# A lower bound on the energy of every unrestricted Hartree–Fock determinant with a given spin projection: 6 electrons in 5 orbitals of the molecule N#C[SeH] with its C–Se bond stretched to 2.60 Å

The molecule CHNSe (SMILES N#C[SeH]), with its C–Se bond stretched from 1.82 to 2.60 Å. Bond lengths in Å: N–C 1.15. We keep 6 electrons in 5 localized RHF/def2-SVP orbitals, and freeze the other 42. Filled in the mean field: 1 = sp(N), 2 = π(N–C), 3 = σ(C–Se). Empty: 4 = σ*(C–Se), 5 = π*(N–C).

H = Σ h_pq E_pq + ½ Σ (pq|rs) (E_pq E_rs − δ_qr E_ps), where E_pq = a†_p↑ a_q↑ + a†_p↓ a_q↓. It is defined by these rounded integrals, in units of 10 millihartree, with h_pq = h_qp and (pq|rs) = (qp|rs) = (rs|pq). Any others are zero.
h11 = −272, h22 = −257, h33 = −214, h44 = −157, h55 = −223, h13 = 7, h14 = −9, h25 = −17, h34 = −42
(11|11) = 75, (11|22) = 48, (11|33) = 23, (11|44) = 19, (11|55) = 49, (22|22) = 53, (22|33) = 33, (22|44) = 26, (22|55) = 53, (33|33) = 49, (33|44) = 40, (33|55) = 38, (44|44) = 40, (44|55) = 29, (55|55) = 56
(12|12) = 4, (14|14) = 1, (15|15) = 6, (23|23) = 2, (24|24) = 1, (25|25) = 15, (34|34) = 12, (35|35) = 4, (45|45) = 2
(11|13) = −1, (11|14) = 6, (11|25) = 17, (11|34) = 6, (22|13) = −1, (22|14) = 2, (22|25) = 4, (22|34) = 11, (33|14) = −1, (33|25) = −10, (33|34) = 10, (44|14) = −2, (44|25) = −6, (44|34) = 1, (55|13) = −2, (55|14) = 2, (55|25) = 2, (55|34) = 13
(12|15) = 4, (13|34) = −1, (14|25) = 2, (14|34) = 1, (15|35) = −1, (23|24) = 1, (23|35) = −2, (23|45) = −2, (24|35) = −1, (24|45) = −1, (25|34) = −4, (35|45) = 2

Proved bounds are rounded outwards, and the gaps between them come from the printed numbers. Means, estimates and other approximate numbers below are rounded one at a time, so a list of them can miss its exact total in the last digit, and one that shows as zero may just be small.

Let E be the lowest energy of any single determinant with three up and three down electrons, whose orbitals are real combinations of these and may differ between the spins. A self-consistent field calculation finds only a stationary point. The aim is to prove how far below it the global minimum can be.

## The energy as a quadratic polynomial

A determinant is described by a density matrix γ for each spin, which is symmetric, has γ² = γ, and has the number of electrons as its trace. The mean-field determinant |22200⟩ has the energy −905. If δ↑ and δ↓ are the changes in γ from it, and δ is their sum, the energy changes by exactly
Σ_σ tr F_σ δ_σ + ½ Σ (pq|rs) δ_pq δ_rs − ½ Σ_σ Σ (pr|qs) δ_σpq δ_σrs.
Its Fock matrix F_σpq = h_pq + Σ (pq|rs)(γ↑ + γ↓)_rs − Σ (pr|qs) γ_σrs is
for both spins: F11 = −59, F22 = −48, F33 = −55, F44 = −1, F55 = 32, F13 = 4, F25 = −1, F34 = 1
The exchange term makes this polynomial non-convex. But we may add Σ_σ tr Λ_σ (γ_σ² − γ_σ) for any symmetric matrices Λ, as that is zero for every determinant. It adds tr Λ δ² to the quadratic part. If that makes it positive definite, completing the square gives a lower bound. We settle for the first such bound that comes within 2 millihartree of our upper bound, if one does.

## The natural multipliers

To cancel the linear terms among the filled orbitals and among the empty ones, take Λ = γ (μ − F) γ + (1 − γ)(F − μ)(1 − γ), where μ is free because the trace of δ_σ is zero. That leaves only the elements of F between filled and empty orbitals, which vanish at a stationary point. Choose μ to make the quadratic part as positive as possible:
for both spins, μ = −18: Λ11 = 41, Λ22 = 30, Λ33 = 37, Λ44 = 17, Λ55 = 50, Λ13 = −4

Two kinds of change are most likely to make the quadratic part negative, because they move the two spins oppositely and so cost no Coulomb energy. Let Δ = F_aa − F_ii, averaged over the spins that move. Rotating a filled orbital i towards an empty one a, with δ↑_ia = −δ↓_ia = x, gives 2x² (Δ − (ii|aa) − (ia|ia)). Moving occupation, with δ↑_aa = −δ↑_ii = −δ↓_aa = δ↓_ii = x, gives 2x² (Δ − ½ (ii|ii) − ½ (aa|aa) + (ia|ia)).

| i → a | Δ | bracket for rotating | bracket for moving occupation |
| --- | --- | --- | --- |
| 1 → 4 | 58 | 38 | 1.5 |
| 1 → 5 | 91 | 36 | 31.5 |
| 2 → 4 | 47 | 20 | 1.5 |
| 2 → 5 | 80 | 12 | 40.5 |
| 3 → 4 | 54 | 2 | 21.5 |
| 3 → 5 | 87 | 45 | 38.5 |

Here the quadratic part isn't positive. Its lowest eigenvalue, for tr δ↑² + tr δ↓² = 1, is about −4.7. For example, with the nonzero elements
δ↑11 = −1, δ↑22 = −1, δ↑33 = 1, δ↑44 = 1, δ↑25 = −1, δ↑34 = 1, δ↓11 = 1, δ↓22 = 1, δ↓33 = −1, δ↓44 = −1, δ↓25 = 1, δ↓34 = −1
it is −59. Either there is a lower determinant, or these multipliers are too weak to show that there isn't.

Going downhill numerically from 40 random starts finds nothing that is even a millihartree lower.

## Using the limits on the occupations

So far nothing says directly that each occupation lies between 0 and 1. The term (pp|pp) δ↑_pp δ↓_pp can then be negative even for a filled or an empty orbital, by taking one spin's occupation outside that range. But γ↑_pp γ↓_pp and (1 − γ↑_pp)(1 − γ↓_pp) are nonnegative, so we may subtract multiples of them, which cancels part of that term. Tuning for the most positive quadratic part, with a penalty on large multiples, and then rounding, subtract
14(1 − γ↑11)(1 − γ↓11) + 11(1 − γ↑22)(1 − γ↓22) + 32(1 − γ↑33)(1 − γ↓33) + 19 γ↑44 γ↓44

With the same rule for Λ about this determinant, the best choice is μ = −12 for both spins.

The quadratic part's lowest eigenvalue is then about −1.1, which isn't enough.

## Tuning all the multipliers

Large enough multipliers always make the quadratic part positive, but they leave a linear term, and completing the square then costs something. Tuning all the multipliers numerically for the best bound, with a safety margin so that the quadratic part stays positive when they are rounded, gives
for both spins: Λ11 = 46.5, Λ22 = 36.3, Λ33 = 45.3, Λ44 = 10.7, Λ55 = 43.7, Λ13 = −3.8, Λ14 = −1.5, Λ34 = 1
and, in place of any earlier ones, the nonnegative products to subtract are 37.4(1 − γ↑11)(1 − γ↓11) + 26.4(1 − γ↑22)(1 − γ↓22) + 20.7(1 − γ↑33)(1 − γ↓33) + 9.6 γ↑44 γ↓44 + 16.9 γ↑55 γ↓55.

An exact Cholesky factorization shows that the quadratic part is positive definite on traceless δ↑ and δ↓. Its lowest eigenvalue, for tr δ↑² + tr δ↓² = 1, is about 0.15. Completing the square on the linear terms that remain puts the polynomial's minimum at most 0.14 below −905, so E ≥ −905.14.

## What correlation adds

Let E′ be the lowest energy of any state of 6 electrons.

H is small enough to diagonalize numerically, so we use the ground state and its energy to choose a short trial state, allowing up to six configurations and 20 determinants in all. For an upper bound, mix these configurations, where |22↑↓0⟩ means a†_1↑ a†_1↓ a†_2↑ a†_2↓ a†_3↑ a†_4↓ acting on the vacuum, and so on:
φ1 = |22200⟩
φ2 = |20202⟩
φ3 = |22020⟩
φ4 = |2↑↓↑↓⟩ − |2↑↓↓↑⟩ − |2↓↑↑↓⟩ + |2↓↑↓↑⟩
φ5 = |22↑↓0⟩ − |22↓↑0⟩
φ6 = |02202⟩
The determinant |22200⟩ has the energy −2·272 − 2·257 − 2·214 + 75 + 53 + 49 + 4·48 + 4·23 + 4·33 − 2·4 − 2·2 = −905. By the Slater–Condon rules, the lower triangle of ⟨φi|H + 905|φj⟩ is
φ1: 0
φ2: 15, 87
φ3: 12, 0, 61
φ4: 10, 0, 0, 236
φ5: 2, 0, −16, −8, 76
φ6: 6, 4, 0, 0, 0, 129
Take ψ′ = 20 φ1 − 3 φ2 − 4 φ3 − φ4 − φ5 − φ6. Then ⟨ψ′|H + 905|ψ′⟩ = −2360 and ⟨ψ′|ψ′⟩ = 432, so E′ ≤ −905 − 2360/432 ≤ −910.46.

So no such determinant comes within 5.32 of the true energy.

## Result

So −905.14 ≤ E ≤ −905.00 is proved for this Hamiltonian. No such determinant is more than 0.14 below the mean-field one.

# The same method for 6 electrons in 5 orbitals of the molecule N#C[SeH] with its C–Se bond stretched to 3.75 Å

The molecule CHNSe (SMILES N#C[SeH]), with its C–Se bond stretched from 1.82 to 3.75 Å. Bond lengths in Å: N–C 1.15. We keep 6 electrons in 5 localized RHF/def2-SVP orbitals, and freeze the other 42. Filled in the mean field: 1 = sp(N), 2 = π(N–C), 3 = σ(C–Se). Empty: 4 = σ*(C–Se), 5 = π*(N–C).

H = Σ h_pq E_pq + ½ Σ (pq|rs) (E_pq E_rs − δ_qr E_ps), where E_pq = a†_p↑ a_q↑ + a†_p↓ a_q↓. It is defined by these rounded integrals, in units of 10 millihartree, with h_pq = h_qp and (pq|rs) = (qp|rs) = (rs|pq). Any others are zero.
h11 = −265, h22 = −251, h33 = −197, h44 = −136, h55 = −216, h13 = 10, h14 = −17, h25 = −17, h34 = −46
(11|11) = 74, (11|22) = 48, (11|33) = 22, (11|44) = 16, (11|55) = 48, (22|22) = 53, (22|33) = 33, (22|44) = 20, (22|55) = 53, (33|33) = 45, (33|44) = 30, (33|55) = 38, (44|44) = 35, (44|55) = 23, (55|55) = 55
(12|12) = 4, (14|14) = 2, (15|15) = 5, (23|23) = 2, (24|24) = 1, (25|25) = 15, (34|34) = 12, (35|35) = 4, (45|45) = 1
(11|13) = −2, (11|14) = 8, (11|25) = 17, (11|34) = 6, (22|13) = −2, (22|14) = 4, (22|25) = 4, (22|34) = 11, (33|13) = −1, (33|14) = −1, (33|25) = −9, (33|34) = 13, (44|13) = 1, (44|14) = −2, (44|25) = −4, (44|34) = −2, (55|13) = −2, (55|14) = 4, (55|25) = 2, (55|34) = 13
(12|15) = 4, (13|34) = −1, (14|25) = 3, (14|34) = 1, (15|23) = 1, (15|35) = −1, (23|24) = 1, (23|35) = −3, (23|45) = −1, (24|35) = −1, (24|45) = −1, (25|34) = −4, (35|45) = 2

Let E be the lowest energy of any single determinant with three up and three down electrons, whose orbitals are real combinations of these and may differ between the spins.

## The energy as a quadratic polynomial

The mean-field determinant |22200⟩ has the energy −854.
Its Fock matrix F_σpq = h_pq + Σ (pq|rs)(γ↑ + γ↓)_rs − Σ (pr|qs) γ_σrs is
for both spins: F11 = −55, F22 = −42, F33 = −44, F44 = −19, F55 = 38, F13 = 3, F14 = −2, F25 = 2

## The natural multipliers

Choose μ to make the quadratic part as positive as possible:
for both spins, μ = −22: Λ11 = 33, Λ22 = 20, Λ33 = 22, Λ44 = 3, Λ55 = 60, Λ13 = −3

| i → a | Δ | bracket for rotating | bracket for moving occupation |
| --- | --- | --- | --- |
| 1 → 4 | 36 | 18 | −16.5 |
| 1 → 5 | 93 | 40 | 33.5 |
| 2 → 4 | 23 | 2 | −20 |
| 2 → 5 | 80 | 12 | 41 |
| 3 → 4 | 25 | −17 | −3 |
| 3 → 5 | 82 | 40 | 36 |

Here the quadratic part isn't positive. Its lowest eigenvalue, for tr δ↑² + tr δ↓² = 1, is about −14. For example, with the nonzero elements
δ↑34 = 1, δ↓34 = −1
it is −34. Either there is a lower determinant, or these multipliers are too weak to show that there isn't.

## A lower determinant

Going downhill numerically from 40 random starts, and keeping the lowest result, leads to these orbitals, as unnormalized combinations of orbitals 1 to 5:
for spin up: (1, 0, 0, 0.14, 0), (0, 1, 0, 0, −0.2) and (0, 0, 1, 0.48, 0)
for spin down: (1, 0, 0, −0.03, 0), (0, 1, 0, 0, 0.02) and (0, 0, 1, −1.21, 0)
Its occupations are about (1.98, 1.96, 1.22, 0.79, 0.04), and its mean of S² is about 0.99. Evaluating its energy exactly gives E ≤ −861.76, which is about 7.76 below the mean field.

Its Fock matrix, which the working uses unrounded, has these elements, apart from any that round to zero:
for spin up: F11 = −65.6, F22 = −52.8, F33 = −60.3, F44 = −16.5, F55 = 21.8, F13 = 5.9, F14 = −5.9, F25 = 15.4, F34 = −26.7
for spin down: F11 = −67.1, F22 = −53.8, F33 = −22.7, F44 = −29, F55 = 27.2, F13 = 3, F14 = −1.9, F25 = −1.8, F34 = 17

With the same rule for Λ about this determinant, the best choice is μ = −27 for spin up and μ = −31 for spin down.

The quadratic part's lowest eigenvalue is then about −3.5, which isn't enough.

## Using the limits on the occupations

Tuning for the most positive quadratic part, with a penalty on large multiples, and then rounding, subtract
(1 − γ↑22)(1 − γ↓22) + 16(1 − γ↑33)(1 − γ↓33) + 44 γ↑44 γ↓44

With the same rule for Λ about this determinant, the best choice is μ = −25 for spin up and μ = −34 for spin down.

The quadratic part's lowest eigenvalue is then about −1.5, which isn't enough.

## Tuning all the multipliers

Tuning all the multipliers numerically for the best bound, with a safety margin so that the quadratic part stays positive when they are rounded, gives
for spin up: Λ11 = 37.8, Λ22 = 22.5, Λ33 = 34.6, Λ44 = 18.1, Λ55 = 58, Λ13 = −2.2, Λ14 = 2.1, Λ25 = 4.6, Λ34 = 1
for spin down: Λ11 = 37.5, Λ22 = 22.7, Λ33 = 36, Λ44 = 18.9, Λ55 = 58.3, Λ13 = −2.3, Λ14 = 2.1, Λ25 = 3.4, Λ34 = 0.8
and, in place of any earlier ones, the nonnegative products to subtract are 23.1(1 − γ↑11)(1 − γ↓11) + 14.3(1 − γ↑22)(1 − γ↓22) + 49.6 γ↑55 γ↓55.

An exact Cholesky factorization shows that the quadratic part is positive definite on traceless δ↑ and δ↓. Its lowest eigenvalue, for tr δ↑² + tr δ↓² = 1, is about 0.17. Completing the square on the linear terms that remain puts the polynomial's minimum at most 3.5 below −861.76, so E ≥ −865.26.

That leaves room for a lower determinant, so we try 260 more random starts, but they do no better than the first 40.

## Result

So −865.26 ≤ E ≤ −861.76 is proved for this Hamiltonian. No such determinant is more than 3.50 below the one that was found.

# The same method for 6 electrons in 5 orbitals of the molecule N#C[SeH] with its C–Se bond stretched to 4.65 Å

The molecule CHNSe (SMILES N#C[SeH]), with its C–Se bond stretched from 1.82 to 4.65 Å. Bond lengths in Å: N–C 1.15. We keep 6 electrons in 5 localized RHF/def2-SVP orbitals, and freeze the other 42. Filled in the mean field: 1 = sp(N), 2 = π(N–C), 3 = σ(C–Se). Empty: 4 = σ*(C–Se), 5 = π*(N–C).

H = Σ h_pq E_pq + ½ Σ (pq|rs) (E_pq E_rs − δ_qr E_ps), where E_pq = a†_p↑ a_q↑ + a†_p↓ a_q↓. It is defined by these rounded integrals, in units of 10 millihartree, with h_pq = h_qp and (pq|rs) = (qp|rs) = (rs|pq). Any others are zero.
h11 = −262, h22 = −249, h33 = −193, h44 = −126, h55 = −213, h13 = 12, h14 = −22, h25 = −17, h34 = −48
(11|11) = 73, (11|22) = 48, (11|33) = 22, (11|44) = 16, (11|55) = 48, (22|22) = 53, (22|33) = 33, (22|44) = 18, (22|55) = 52, (33|33) = 45, (33|44) = 27, (33|55) = 38, (44|44) = 33, (44|55) = 20, (55|55) = 55
(12|12) = 4, (14|14) = 2, (15|15) = 5, (23|23) = 2, (25|25) = 15, (34|34) = 12, (35|35) = 5, (45|45) = 1
(11|13) = −2, (11|14) = 10, (11|25) = 16, (11|34) = 6, (22|13) = −3, (22|14) = 5, (22|25) = 5, (22|34) = 11, (33|13) = −2, (33|25) = −10, (33|34) = 14, (44|13) = 1, (44|14) = −3, (44|25) = −3, (44|34) = −4, (55|13) = −3, (55|14) = 5, (55|25) = 1, (55|34) = 14
(12|15) = 4, (13|14) = −1, (13|34) = −2, (14|25) = 3, (14|34) = 2, (15|23) = 1, (15|35) = −1, (23|24) = 1, (23|35) = −3, (23|45) = −1, (24|35) = −1, (24|45) = −1, (25|34) = −4, (35|45) = 2

Let E be the lowest energy of any single determinant with three up and three down electrons, whose orbitals are real combinations of these and may differ between the spins.

## The energy as a quadratic polynomial

The mean-field determinant |22200⟩ has the energy −837.
Its Fock matrix F_σpq = h_pq + Σ (pq|rs)(γ↑ + γ↓)_rs − Σ (pr|qs) γ_σrs is
for both spins: F11 = −53, F22 = −40, F33 = −40, F44 = −18, F55 = 38, F13 = 2, F25 = −1

## The natural multipliers

Choose μ to make the quadratic part as positive as possible:
for both spins, μ = −20: Λ11 = 33, Λ22 = 20, Λ33 = 20, Λ44 = 2, Λ55 = 58, Λ13 = −2

| i → a | Δ | bracket for rotating | bracket for moving occupation |
| --- | --- | --- | --- |
| 1 → 4 | 35 | 17 | −16 |
| 1 → 5 | 91 | 38 | 32 |
| 2 → 4 | 22 | 4 | −21 |
| 2 → 5 | 78 | 11 | 39 |
| 3 → 4 | 22 | −17 | −5 |
| 3 → 5 | 78 | 35 | 33 |

Here the quadratic part isn't positive. Its lowest eigenvalue, for tr δ↑² + tr δ↓² = 1, is about −15. For example, with the nonzero elements
δ↑34 = 1, δ↓34 = −1
it is −34. Either there is a lower determinant, or these multipliers are too weak to show that there isn't.

## A lower determinant

Going downhill numerically from 40 random starts, and keeping the lowest result, leads to these orbitals, as unnormalized combinations of orbitals 1 to 5:
for spin up: (1, 0, 0, 0.13, 0), (0, 1, 0, 0, −0.22) and (0, 0, 1, 0.47, 0)
for spin down: (1, 0, 0, −0.01, 0), (0, 1, 0, 0, 0.06) and (0, 0, 1, −1.42, 0)
Its occupations are about (1.99, 1.95, 1.15, 0.86, 0.05), and its mean of S² is about 1.05. Evaluating its energy exactly gives E ≤ −844.87, which is about 7.87 below the mean field.

Its Fock matrix, which the working uses unrounded, has these elements, apart from any that round to zero:
for spin up: F11 = −61.8, F22 = −51.8, F33 = −60.3, F44 = −12.4, F55 = 18.7, F13 = 5.6, F14 = −5.9, F25 = 16.1, F34 = −28
for spin down: F11 = −65.2, F22 = −53.5, F33 = −18.7, F44 = −29.4, F55 = 25.3, F13 = 1.2, F14 = −1.3, F25 = −5, F34 = 14.9

With the same rule for Λ about this determinant, the best choice is μ = −24 for spin up and μ = −29 for spin down.

The quadratic part's lowest eigenvalue is then about −4.4, which isn't enough.

## Using the limits on the occupations

Tuning for the most positive quadratic part, with a penalty on large multiples, and then rounding, subtract
17(1 − γ↑33)(1 − γ↓33) + 48 γ↑44 γ↓44

With the same rule for Λ about this determinant, the best choice is μ = −19 for spin up and μ = −32 for spin down.

The quadratic part's lowest eigenvalue is then about −1.8, which isn't enough.

## Tuning all the multipliers

Tuning all the multipliers numerically for the best bound, with a safety margin so that the quadratic part stays positive when they are rounded, gives
for spin up: Λ11 = 36.5, Λ22 = 23.3, Λ33 = 35.7, Λ44 = 17.9, Λ55 = 55.1, Λ13 = −1.1, Λ14 = 1, Λ25 = 5, Λ34 = 0.2
for spin down: Λ11 = 36.4, Λ22 = 23.6, Λ33 = 37.4, Λ44 = 18.3, Λ55 = 55, Λ13 = −1.1, Λ14 = 1, Λ25 = 4.2, Λ34 = −0.3
and, in place of any earlier ones, the nonnegative products to subtract are 27.8(1 − γ↑11)(1 − γ↓11) + 14.6(1 − γ↑22)(1 − γ↓22) + 55.6 γ↑55 γ↓55.

An exact Cholesky factorization shows that the quadratic part is positive definite on traceless δ↑ and δ↓. Its lowest eigenvalue, for tr δ↑² + tr δ↓² = 1, is about 0.13. Completing the square on the linear terms that remain puts the polynomial's minimum at most 4.7 below −844.87, so E ≥ −849.57.

That leaves room for a lower determinant, so we try 260 more random starts, but they do no better than the first 40.

## Result

So −849.57 ≤ E ≤ −844.87 is proved for this Hamiltonian. No such determinant is more than 4.70 below the one that was found.

# The same method for one N=N bond and one lone pair of diazirine with its N2–N3 bond stretched to 1.40 Å

Diazirine (CH₂N₂, SMILES C1N=N1, with its heavy atoms numbered from the left), with its N2–N3 bond stretched from 1.22 to 1.40 Å. We keep 6 electrons in 5 localized RHF/cc-pVDZ orbitals, and freeze the other 16. Filled in the mean field: 1 = σ(N2–N3), 2 = sp(N3), 3 = π(N2–N3). Empty: 4 = π*(N2–N3), 5 = σ*(N2–N3).

H = Σ h_pq E_pq + ½ Σ (pq|rs) (E_pq E_rs − δ_qr E_ps), where E_pq = a†_p↑ a_q↑ + a†_p↓ a_q↓. It is defined by these rounded integrals, in millihartree, with h_pq = h_qp and (pq|rs) = (qp|rs) = (rs|pq). Any others are zero.
h11 = −3710, h22 = −3328, h33 = −2884, h44 = −2768, h55 = −2735, h12 = −228, h15 = 270, h25 = 113, h34 = 297
(11|11) = 764, (11|22) = 492, (11|33) = 547, (11|44) = 553, (11|55) = 696, (22|22) = 774, (22|33) = 450, (22|44) = 496, (22|55) = 519, (33|33) = 499, (33|44) = 517, (33|55) = 535, (44|44) = 562, (44|55) = 567, (55|55) = 692
(12|12) = 29, (13|13) = 48, (14|14) = 20, (15|15) = 187, (23|23) = 42, (24|24) = 61, (25|25) = 50, (34|34) = 177, (35|35) = 26, (45|45) = 33
(11|12) = 34, (11|25) = −63, (22|12) = 9, (22|15) = −150, (22|25) = 39, (22|34) = −174, (33|12) = 15, (33|25) = −31, (44|12) = 10, (44|25) = −24, (55|12) = 19, (55|25) = −44
(12|15) = −24, (12|25) = −31, (12|34) = −13, (13|23) = 18, (13|24) = −23, (13|45) = 36, (14|23) = −11, (14|24) = 9, (14|35) = 22, (15|25) = −13, (15|34) = 143, (23|24) = −50, (23|35) = −12, (23|45) = 12, (24|35) = 9, (24|45) = −16, (25|34) = −21

Let E be the lowest energy of any single determinant with three up and three down electrons, whose orbitals are real combinations of these and may differ between the spins.

## The energy as a quadratic polynomial

The mean-field determinant |22200⟩ has the energy −12089.
Its Fock matrix F_σpq = h_pq + Σ (pq|rs)(γ↑ + γ↓)_rs − Σ (pr|qs) γ_σrs is
for both spins: F11 = −945, F22 = −741, F33 = −481, F44 = 106, F55 = 502, F12 = −173, F15 = 1, F34 = −1

## The natural multipliers

Choose μ to make the quadratic part as positive as possible:
for both spins, μ = −69: Λ11 = 876, Λ22 = 672, Λ33 = 412, Λ44 = 175, Λ55 = 571, Λ12 = 173

| i → a | Δ | bracket for rotating | bracket for moving occupation |
| --- | --- | --- | --- |
| 1 → 4 | 1051 | 478 | 408 |
| 1 → 5 | 1447 | 564 | 906 |
| 2 → 4 | 847 | 290 | 240 |
| 2 → 5 | 1243 | 674 | 560 |
| 3 → 4 | 587 | −107 | 233.5 |
| 3 → 5 | 983 | 422 | 413.5 |

Here the quadratic part isn't positive. Its lowest eigenvalue, for tr δ↑² + tr δ↓² = 1, is about −60. For example, with the nonzero elements
δ↑34 = 1, δ↓34 = −1
it is −214. Either there is a lower determinant, or these multipliers are too weak to show that there isn't.

## A lower determinant

Going downhill numerically from 40 random starts, and keeping the lowest result, leads to these orbitals, as unnormalized combinations of orbitals 1 to 5:
for spin up: (1, 0, 0, 0, 0.03), (0, 1, 0, 0, 0) and (0, 0, 1, 0.42, 0)
for spin down: (1, 0, 0, 0, −0.04), (0, 1, 0, 0, 0) and (0, 0, 1, −0.42, 0)
Its occupations are about (2.00, 2.00, 1.70, 0.30, 0.00), and its mean of S² is about 0.51. Evaluating its energy exactly gives E ≤ −12106.0, which is about 17.0 below the mean field.

Its Fock matrix, which the working uses unrounded, has these elements, apart from any that round to zero:
for spin up: F11 = −939, F22 = −689, F33 = −427, F44 = 62, F55 = 510, F12 = −158, F15 = −50, F25 = −5, F34 = −253
for spin down: F11 = −938, F22 = −765, F33 = −427, F44 = 62, F55 = 510, F12 = −188, F15 = 53, F25 = 11, F34 = 246

With the same rule for Λ about this determinant, the best choice is μ = −151 for spin up and μ = −201 for spin down.

The quadratic part's lowest eigenvalue is then about −5.1, which isn't enough.

## Using the limits on the occupations

Tuning for the most positive quadratic part, with a penalty on large multiples, finds no product of occupations worth subtracting here.

## Tuning all the multipliers

Tuning all the multipliers numerically for the best bound, with a safety margin so that the quadratic part stays positive when they are rounded, gives
for spin up: Λ11 = 773, Λ22 = 583, Λ33 = 379, Λ44 = 330, Λ55 = 680, Λ12 = 183, Λ15 = 4, Λ25 = 5, Λ34 = 6
for spin down: Λ11 = 747, Λ22 = 518, Λ33 = 334, Λ44 = 374, Λ55 = 705, Λ12 = 165, Λ15 = −1, Λ25 = −8, Λ34 = 10
and, in place of any earlier ones, the nonnegative products to subtract are 315(1 − γ↑11)(1 − γ↓11) + 783(1 − γ↑22)(1 − γ↓22).

An exact Cholesky factorization shows that the quadratic part is positive definite on traceless δ↑ and δ↓. Its lowest eigenvalue, for tr δ↑² + tr δ↓² = 1, is about 1.5. Completing the square on the linear terms that remain puts the polynomial's minimum at most 3.6 below −12106, so E ≥ −12109.6.

## What correlation adds

Let E′ be the lowest energy of any state of 6 electrons.

H is small enough to diagonalize numerically, so we use the ground state and its energy to choose a short trial state, allowing up to six configurations and 20 determinants in all. For an upper bound, mix these configurations, where |↑2↓↑↓⟩ means a†_1↑ a†_2↑ a†_2↓ a†_3↓ a†_4↑ a†_5↓ acting on the vacuum, and so on:
φ1 = |22200⟩
φ2 = |22020⟩
φ3 = |↑2↑↓↓⟩ − 2|↑2↓↑↓⟩ + |↑2↓↓↑⟩ + |↓2↑↑↓⟩ − 2|↓2↑↓↑⟩ + |↓2↓↑↑⟩
φ4 = |02202⟩
φ5 = |02022⟩
The determinant |22200⟩ has the energy −2·3710 − 2·3328 − 2·2884 + 764 + 774 + 499 + 4·492 + 4·547 + 4·450 − 2·29 − 2·48 − 2·42 = −12089. By the Slater–Condon rules, the lower triangle of ⟨φi|H + 12089|φj⟩ is
φ1: 0
φ2: 177, 521
φ3: 858, 642, 17202
φ4: 187, 0, 642, 1940
φ5: 0, 187, 858, 177, 2495
Take ψ′ = 50 φ1 − 13 φ2 − 2 φ3 − 4 φ4 + 2 φ5. Then ⟨ψ′|H + 12089|ψ′⟩ = −254387 and ⟨ψ′|ψ′⟩ = 2737, so E′ ≤ −12089 − 254387/2737 ≤ −12181.9.

So no such determinant comes within 72.3 of the true energy.

## Result

So −12109.6 ≤ E ≤ −12106.0 is proved for this Hamiltonian. No such determinant is more than 3.6 below the one that was found.

# The same method for one N=N bond and one lone pair of diazirine with its N2–N3 bond stretched to 1.80 Å

Diazirine (CH₂N₂, SMILES C1N=N1, with its heavy atoms numbered from the left), with its N2–N3 bond stretched from 1.22 to 1.80 Å. We keep 6 electrons in 5 localized RHF/cc-pVDZ orbitals, and freeze the other 16. Filled in the mean field: 1 = σ(N2–N3), 2 = sp(N3), 3 = π(N2–N3). Empty: 4 = π*(N2–N3), 5 = σ*(N2–N3).

H = Σ h_pq E_pq + ½ Σ (pq|rs) (E_pq E_rs − δ_qr E_ps), where E_pq = a†_p↑ a_q↑ + a†_p↓ a_q↓. It is defined by these rounded integrals, in millihartree, with h_pq = h_qp and (pq|rs) = (qp|rs) = (rs|pq). Any others are zero.
h11 = −3016, h22 = −3228, h33 = −2533, h44 = −2572, h55 = −2606, h12 = −183, h15 = 310, h25 = 96, h34 = 330
(11|11) = 574, (11|22) = 451, (11|33) = 458, (11|44) = 477, (11|55) = 554, (22|22) = 770, (22|33) = 425, (22|44) = 470, (22|55) = 490, (33|33) = 445, (33|44) = 473, (33|55) = 465, (44|44) = 519, (44|55) = 504, (55|55) = 584
(12|12) = 40, (13|13) = 28, (14|14) = 16, (15|15) = 185, (23|23) = 46, (24|24) = 60, (25|25) = 60, (34|34) = 194, (35|35) = 19, (45|45) = 24
(11|12) = 33, (11|25) = −45, (22|12) = 8, (22|15) = −178, (22|25) = 18, (22|34) = −191, (33|12) = 15, (33|25) = −23, (44|12) = 11, (44|25) = −18, (55|12) = 21, (55|25) = −31
(12|15) = −14, (12|25) = −46, (12|34) = −5, (13|23) = 11, (13|24) = −13, (13|45) = 23, (14|23) = −6, (14|24) = 4, (14|35) = 17, (15|25) = −8, (15|34) = 157, (23|24) = −52, (23|35) = −7, (23|45) = 7, (24|35) = 5, (24|45) = −8, (25|34) = −15

Let E be the lowest energy of any single determinant with three up and three down electrons, whose orbitals are real combinations of these and may differ between the spins.

## The energy as a quadratic polynomial

The mean-field determinant |22200⟩ has the energy −10657.
Its Fock matrix F_σpq = h_pq + Σ (pq|rs)(γ↑ + γ↓)_rs − Σ (pr|qs) γ_σrs is
for both spins: F11 = −692, F22 = −792, F33 = −396, F44 = −2, F55 = 148, F12 = −123, F25 = −1

## The natural multipliers

Choose μ to make the quadratic part as positive as possible:
for both spins, μ = −109: Λ11 = 583, Λ22 = 683, Λ33 = 287, Λ44 = 107, Λ55 = 257, Λ12 = 123

| i → a | Δ | bracket for rotating | bracket for moving occupation |
| --- | --- | --- | --- |
| 1 → 4 | 690 | 197 | 159.5 |
| 1 → 5 | 840 | 101 | 446 |
| 2 → 4 | 790 | 260 | 205.5 |
| 2 → 5 | 940 | 390 | 323 |
| 3 → 4 | 394 | −273 | 106 |
| 3 → 5 | 544 | 60 | 48.5 |

Here the quadratic part isn't positive. Its lowest eigenvalue, for tr δ↑² + tr δ↓² = 1, is about −142. For example, with the nonzero elements
δ↑34 = 1, δ↓34 = −1
it is −546. Either there is a lower determinant, or these multipliers are too weak to show that there isn't.

## A lower determinant

Going downhill numerically from 40 random starts, and keeping the lowest result, leads to these orbitals, as unnormalized combinations of orbitals 1 to 5:
for spin up: (1, 0, 0, 0, 0.17), (0, 1, 0, 0, −0.04) and (0, 0, 1, 0.73, 0)
for spin down: (1, 0, 0, 0, −0.17), (0, 1, 0, 0, 0.03) and (0, 0, 1, −0.73, 0)
Its occupations are about (1.94, 2.00, 1.30, 0.70, 0.06), and its mean of S² is about 1.02. Evaluating its energy exactly gives E ≤ −10757.5, which is about 100.5 below the mean field.

Its Fock matrix, which the working uses unrounded, has these elements, apart from any that round to zero:
for spin up: F11 = −665, F22 = −698, F33 = −288, F44 = −82, F55 = 162, F12 = −114, F15 = −140, F25 = 17, F34 = −323
for spin down: F11 = −663, F22 = −830, F33 = −287, F44 = −81, F55 = 167, F12 = −136, F15 = 141, F25 = −5, F34 = 325

With the same rule for Λ about this determinant, the best choice is μ = −166 for spin up and μ = −182 for spin down.

The quadratic part's lowest eigenvalue is then about −8.0, which isn't enough.

## Using the limits on the occupations

Tuning for the most positive quadratic part, with a penalty on large multiples, and then rounding, subtract
89(1 − γ↑22)(1 − γ↓22)

With the same rule for Λ about this determinant, the best choice is μ = −168 for spin up and μ = −181 for spin down.

The quadratic part's lowest eigenvalue is then about −6.9, which isn't enough.

## Tuning all the multipliers

Tuning all the multipliers numerically for the best bound, with a safety margin so that the quadratic part stays positive when they are rounded, gives
for spin up: Λ11 = 512, Λ22 = 622, Λ33 = 355, Λ44 = 334, Λ55 = 369, Λ12 = 133, Λ15 = 49, Λ25 = 12, Λ34 = 16
for spin down: Λ11 = 506, Λ22 = 542, Λ33 = 341, Λ44 = 344, Λ55 = 373, Λ12 = 117, Λ15 = 69, Λ25 = −14, Λ34 = 23
and, in place of any earlier ones, the nonnegative products to subtract are 806(1 − γ↑22)(1 − γ↓22).

An exact Cholesky factorization shows that the quadratic part is positive definite on traceless δ↑ and δ↓. Its lowest eigenvalue, for tr δ↑² + tr δ↓² = 1, is about 1.4. Completing the square on the linear terms that remain puts the polynomial's minimum at most 6.4 below −10757.5, so E ≥ −10763.9.

That leaves room for a lower determinant, so we try 260 more random starts, but they do no better than the first 40.

## What correlation adds

Let E′ be the lowest energy of any state of 6 electrons.

H is small enough to diagonalize numerically, so we use the ground state and its energy to choose a short trial state, allowing up to six configurations and 20 determinants in all. For an upper bound, mix these configurations, where |↑2↓↑↓⟩ means a†_1↑ a†_2↑ a†_2↓ a†_3↓ a†_4↑ a†_5↓ acting on the vacuum, and so on:
φ1 = |22200⟩
φ2 = |22020⟩
φ3 = |02202⟩
φ4 = |↑2↑↓↓⟩ − 2|↑2↓↑↓⟩ + |↑2↓↓↑⟩ + |↓2↑↑↓⟩ − 2|↓2↑↓↑⟩ + |↓2↓↑↑⟩
φ5 = |02022⟩
φ6 = |20202⟩
The determinant |22200⟩ has the energy −2·3016 − 2·3228 − 2·2533 + 574 + 770 + 445 + 4·451 + 4·458 + 4·425 − 2·40 − 2·28 − 2·46 = −10657. By the Slater–Condon rules, the lower triangle of ⟨φi|H + 10657|φj⟩ is
φ1: 0
φ2: 194, 248
φ3: 185, 0, 992
φ4: 942, 804, 804, 9858
φ5: 0, 185, 194, 942, 1286
φ6: 60, 0, 40, 0, 0, 1394
Take ψ′ = 20 φ1 − 9 φ2 − 3 φ3 − φ4 + 2 φ5 − φ6. Then ⟨ψ′|H + 10657|ψ′⟩ = −79928 and ⟨ψ′|ψ′⟩ = 507, so E′ ≤ −10657 − 79928/507 ≤ −10814.6.

So no such determinant comes within 50.7 of the true energy.

## Result

So −10763.9 ≤ E ≤ −10757.5 is proved for this Hamiltonian. No such determinant is more than 6.4 below the one that was found.